Stability against breakup of charges (−1, −1, −1, +3, −1) of masses (10, 10, 5, 1, 1)

Five point charges move in continuous three-dimensional space, with H = Σ pᵢ²/2mᵢ + Σᵢ<ⱼ qᵢqⱼ/rᵢⱼ and ħ = 1. Particles 1 to 5 have charges −1, −1, −1, +3, −1 and masses 10, 10, 5, 1, 1. E is the bottom of the spectrum, at zero total momentum, with identical particles symmetric in space. Labels such as 14 name groups of particles. Is there a bound state, and by how much?

All bounds are rounded outwards (lower ones down, upper ones up). Percentages come from the printed numbers and, except the first trial function's, are rounded down.

By the HVZ theorem the continuum starts at the lowest breakup into two fragments. A trial energy proves binding only against lower bounds on those. A fragment with no attraction counts as 0, and a pair with attraction −g/r and ν = 1/mᵢ + 1/mⱼ has −g²/(2ν). Triples are bounded below by a verified local energy (Barta) or by their pairs, and quadruples by a splitting into triples. Upper bounds come from Gaussians or from their own breakups. Rounded outwards:
14, 24: g = 3, ν = 1.1, energy [−4.09091, −4.09090]
34: g = 3, ν = 1.2, energy −3.75
45: g = 3, ν = 2, energy −2.25
124: [−7.88412, −7.87148], at least 92% below its pair 14
134, 234: [−7.35416, −7.34251], at least 79% below its pair 14
145, 245: [−5.60516, −5.59579], at least 36% below its pair 14
345: [−5.23412, −5.22568], at least 39% below its pair 34
1234: [−10.13115, −9.47532]
1245: [−8.60577, −8.35598]
1345, 2345: [−8.06957, −7.83828]

The breakups, up to symmetry, are:
fragments | their charges | energy
1234 + 5 | 0, −1 | [−10.13115, −9.47532]
1245 + 3 | 0, −1 | [−8.60577, −8.35598]
124 + 35 | +1, −2 | [−7.88412, −7.87148]
1345 + 2 | 0, −1 | [−8.06957, −7.83828]
134 + 25 | +1, −2 | [−7.35416, −7.34251]
145 + 23 | +1, −2 | [−5.60516, −5.59579]
345 + 12 | +1, −2 | [−5.23412, −5.22568]
135 + 24 | −3, +2 | [−4.09091, −4.09090]
125 + 34 | −3, +2 | −3.75
123 + 45 | −3, +2 | −2.25
1235 + 4 | −4, +3 | 0
The lowest is 1234 + 5.

A first trial function is exp(−Σ aᵢⱼrᵢⱼ²), with a₁₄ = a₂₄ = 1.4, a₃₄ = 0.75, a₄₅ = 0.0043 and the rest zero. Its kinetic energy is (3/2)Σaν ≈ (3/2)(2 × 1.4 × 1.1 + 0.75 × 1.2 + 0.0043 × 2) ≈ 5.98. Each ⟨1/r⟩ is √(8/(πΩ)), where Ω is the pair's resistance in a network of conductances aᵢⱼ: Ω₁₂ = 1.429, Ω₁₃ = Ω₂₃ = 2.048, Ω₁₄ = Ω₂₄ = 0.7143, Ω₁₅ = Ω₂₅ = 233.3, Ω₃₄ = 1.333, Ω₃₅ = 233.9, Ω₄₅ = 232.6. The potential energy is 1.335 + 2 × 1.115 − 6 × 1.888 + 2 × 0.1045 − 3 × 1.382 + 0.1043 − 3 × 0.1046 ≈ −11.91. The total, about −5.93, is 41% short of −10.13115.

Sums of such Gaussians, symmetrized and with every aᵢⱼ locally optimized as a random search adds terms, under a growing cap on their widths, give in ball arithmetic the upper bounds U. Margins are relative, and rounded down.
Gaussians | U | margin below −10.13115 | below −9.47532 (no proof) | seconds
1 | −8.106 | −20.0% | −14.5% | 0.1
4 | −9.218 | −9.02% | −2.72% | 0.4
12 | −9.437 | −6.86% | −0.405% | 1.4
35 | −9.47234 | −6.51% | −0.0315% | 2.9
100 | −9.47527 | −6.48% | −5.28×10⁻⁴% | 7.4
300 | −9.47548 | −6.48% | 0.00168% | 33

The best U is 1.6×10⁻⁴ below the fragments' own upper bound, but two upper bounds prove nothing. Binding stays unproved until 1234 + 5 can be shown to lie above −9.47548. A separate splitting of H into triples gives E ≥ −10.515, so the binding energy is at most 1.04.

In the last trial state (⟨1/r⟩ is rounded so as to raise the energy, and ⟨r⟩ is uncertified):
pairs | qᵢqⱼ | ⟨1/r⟩ | ⟨r⟩ | ⟨r⟩ of the pair alone
12 | +1 | 2.2880 | 0.544 | –
13, 23 | +1 | 1.9568 | 0.648 | –
14, 24 | −3 | 2.9487 | 0.490 | 0.550
15, 25 | +1 | 0.0078967 | 161 | –
34 | −3 | 2.4866 | 0.587 | 0.600
35 | +1 | 0.0078967 | 161 | –
45 | −3 | 0.0078966 | 161 | 1.00